A stack of three layers of electrons

Fermions with the Coulomb interaction fill parallel planes, each with density 1/(πr_s²) and a neutralizing background in that plane, with no tunnelling. In Hartree units, we bound the ground-state energy per particle, ε, for d = 5, 10 and 30.

Layer | Height z | Charge | r_s | Flavours | Principal masses
1 | 0 | −1 | 15 | 1 | 0.5
2 | d | −1 | 10 | 1 | 1, 4
3 | 2d | −1 | 15 | 2 | 1, 9

Bounds on ε are rounded outwards (lower ones down, upper ones up). Gaps and the trial's gain come from the printed numbers.

A layer with ν flavours has kinetic energy at least t = 1/(ν m r_s²), and its Fermi sea has the exchange energy −8/(3π√ν r_s), with m the masses' geometric mean and exchange reduced by the ellipse. From above, each layer is independently a sea, a polarized sea or a crystal (a polarized determinant of Gaussians on a triangular lattice). Let x be its share of the particles.

Layer | Share x | t | Exchange | Best state | Kinetic | Potential
1 | 4/17 | 0.00889 | −0.0566 | crystal | 0.01276 | −0.06289
2 | 9/17 | 0.00500 | −0.0824 | crystal | 0.01252 | −0.09940
3 | 4/17 | 0.000741 | −0.0372 | crystal | 0.00584 | −0.06753
So Σxt = 0.00491 and ε ≤ −0.0723.

From below (Onsager, Lieb–Narnhofer), smear each charge of layer i, and its background, over a ball of radius Rᵢ, and let zᵢⱼ be the layers' distances. By Newton's theorem that can only lower repulsion. The smeared energy is positive, once the self-energies 3x/(5R) are added. A sheet's potential is −2πn|z|, so unsmearing the backgrounds costs xᵢ⟨|zᵢⱼ + h − h′| − zᵢⱼ⟩/r_s,j² for each ordered pair of layers, h and h′ being heights in their balls. Within a layer that's 18xR/(35r_s²). For hollow shells 3/5 and 18/35 become 1/2 and 2/3.

d = 5 | 1 | 2 | 3
R | 9.5 | 8.6 | 9.5
R/r_s | 0.63 | 0.86 | 0.63
self-energy | 0.01486 | 0.03694 | 0.01486
own background | 0.00511 | 0.02342 | 0.00511
The overlap 1–2 (9.5 + 8.6 > 5) costs 0.00578, 2–3 (8.6 + 9.5 > 5) costs 0.00578 and 1–3 (9.5 + 9.5 > 10) costs 0.00040. So ε ≥ 0.00491 − 0.06666 − 0.03364 − 0.01196, which certifies −0.1074.

d = 10 | 1 | 2 | 3
R | 12 | 9.5 | 12
R/r_s | 0.80 | 0.95 | 0.80
self-energy | 0.01176 | 0.03344 | 0.01176
own background | 0.00645 | 0.02587 | 0.00645
The overlap 1–2 (12 + 9.5 > 10) costs 0.00182 and 2–3 (9.5 + 12 > 10) costs 0.00182. The remaining overlap 1–3 costs less than 0.00001. So ε ≥ 0.00491 − 0.05696 − 0.03877 − 0.00365, which certifies −0.0945.

d = 30 | 1 | 2 | 3
R | 16.2 | 10.8 | 16.2
R/r_s | 1.1 | 1.1 | 1.1
self-energy | 0.00871 | 0.02941 | 0.00871
own background | 0.00871 | 0.02941 | 0.00871
No two layers' balls overlap. So ε ≥ 0.00491 − 0.04683 − 0.04683, which certifies −0.0888.

ε ≥ | d = 5 | d = 10 | d = 30
equal shells | −0.1129 (R = 7.2) | −0.0995 (R = 8.4) | −0.0944 (R = 10.1)
unequal shells | −0.1127 | −0.0987 | −0.0925
unequal balls | −0.1074 | −0.0945 | −0.0888
best gap/0.0772, the trial's gain over Σxt | 45% | 29% | 21%